The best order of 6 unequal ions on a ring

6 classical particles move on a circle of radius 1: 1 of kind A (charge q = 2), 1 of kind B (charge q = 3), 2 of kind C (charge q = 4), 1 of kind D (charge q = 6) and 1 of kind E (charge q = 9). A pair at chord distance r adds qq′/r. Find the order in the ground state, and enclose its energy E₀.

Bounds, including the cost of other orders, are rounded outwards (lower ones down, upper ones up), and the closest rival's energy down and its slack up. Percentages come from the printed bounds.

Clusters first. Each pair is best off diametrically opposite, which gives AB 1 × 3, AC 2 × 4, AD 1 × 6, AE 1 × 9, BC 2 × 6, BD 1 × 9, BE 1 × 13.5, CC 1 × 8, CD 2 × 12, CE 2 × 18, DE 1 × 27. So E₀ ≥ 155.5. The sum of a triple's three such pair energies has the minimum (certified as below) ABC 14.893 (×2), ABD 20.409 (×1), ABE 28.524 (×1), ACC 18.276 (×1), ACD 24.912 (×2), ACE 34.671 (×2), ADE 46.755 (×1), BCC 23.051 (×1), BCD 30.938 (×2), BCE 42.503 (×2), BDE 56.052 (×1), CCD 36.823 (×1), CCE 50.162 (×1), CDE 65.133 (×2). Each pair lies in 4 triples, and dividing the total by 4 gives E₀ ≥ 176.53. The 15 clusters of 4, divided by 6, give 193.21. The 6 clusters of 5, divided by 4, give 207.26.

In a fixed cyclic order a pair's angle θ stays between 0 and 2π, and with r = 2 sin(θ/2) its energy has a second derivative of at least (1/8)qq′. Under shifts δ with Σqδ = 0, the pairs' Taylor terms ½ × (1/8)qq′(δ − δ′)² add up to (7/4)Σqδ², as Σq = 28. So trial angles with net torques G (per radian) bound their whole order by E ≥ E_trial − Σ (1/7)G²/q. Take ADCCBE at 0, 54.4, 118.9, 174.7, 226, 295.9 degrees. For each later particle, a row gives the distance, the pair energy and the torque on that particle, each calculated from the angles.
A₁ | 0.914, 13.12629, 12.7705 | 1.722, 4.644758, 1.3707 | 1.998, 4.004282, 0.0927 | 1.841, 3.259081, −0.6917 | 1.061, 16.96004, −13.5446
D₂ | 1.067, 22.488144, 17.8208 | 1.735, 13.835541, 3.9699 | 1.995, 9.024235, 0.3313 | 1.719, 31.417033, −9.3456
C₃ | 0.936, 17.096581, 16.1449 | 1.609, 7.459202, 2.7547 | 1.999, 18.00617, 0.2358
C₄ | 0.866, 13.860892, 14.4326 | 1.742, 20.660829, 5.8209
B₅ | 1.146, 23.565911, 16.8591
particle | G | slack
A₁ | 0.0024 | 4.1×10⁻⁷
D₂ | −0.0059 | 8.3×10⁻⁷
C₃ | 0.0561 | 0.00011
C₄ | −0.046 | 7.6×10⁻⁵
B₅ | −0.0322 | 4.9×10⁻⁵
E₆ | 0.0256 | 1.0×10⁻⁵
The rows' pair energies sum to 41.994451 + 76.764953 + 42.561953 + 34.521721 + 23.565911. The minimum for ADCCBE is therefore in [219.40874, 219.40899].

trial for ADCCBE | lower | upper | gap/E₀
equal spacing | 209 | 221 | 5.5%
equilibrium rounded to 5° | 219.31 | 219.44 | 0.059%
equilibrium rounded to 1° | 219.390 | 219.413 | 0.010%
equilibrium rounded to 0.1° | 219.40874 | 219.40899 | 0.00011%
Measured from the final upper bound, the cluster bounds leave 29%, 20%, 12% and 5.5%.

The closest rival, ACDCBE, taken at 0, 46, 110.5, 175.1, 226.8, 296.8, has the torques −0.01, −0.003, 0.045, 0.007, −0.043, 0.004, so it can't go below its energy less its slack, 219.4197 − 0.0002 = 219.4195. Certifying all 30 orders (up to rotation and reflection) at their equilibria, in interval arithmetic, took 0.04 s. The table has the lowest 14 and the highest two.
rank | order | spacings, each to the nearest degree | E, at least
1 | ADCCBE | 54, 65, 56, 51, 70, 64 | 219.40895
2 | ACDCBE | 46, 65, 65, 52, 70, 63 | 219.4196
3 | ACCDBE | 46, 56, 65, 60, 71, 63 | 219.4305
4 | ACDBCE | 46, 64, 59, 51, 76, 63 | 219.4890
5 | ADBCCE | 54, 59, 51, 56, 76, 64 | 219.4932
6 | ABDCCE | 41, 59, 65, 57, 76, 63 | 219.529
7 | ADCBCE | 54, 64, 51, 51, 76, 64 | 219.530
8 | ACEBCD | 46, 76, 70, 52, 64, 53 | 219.550
9 | ACBDCE | 46, 50, 59, 66, 77, 63 | 219.560
10 | ACCEBD | 45, 56, 76, 71, 60, 52 | 219.587
11 | ABECCD | 41, 70, 76, 57, 64, 52 | 219.597
12 | ACECBD | 45, 76, 76, 51, 59, 53 | 219.626
13 | ACBECD | 45, 51, 70, 77, 65, 52 | 219.633
14 | ABCDCE | 41, 50, 64, 66, 77, 63 | 219.640
29 | ABCDEC | 39, 50, 65, 87, 75, 44 | 220.195
30 | ABCEDC | 39, 50, 76, 87, 64, 44 | 220.206
The first equilibrium's energy is at most 219.40896. So 219.40895 ≤ E₀ ≤ 219.40896, and the ground state is ADCCBE. Any inequivalent order costs at least 0.010 more, about 0.0046% of E₀.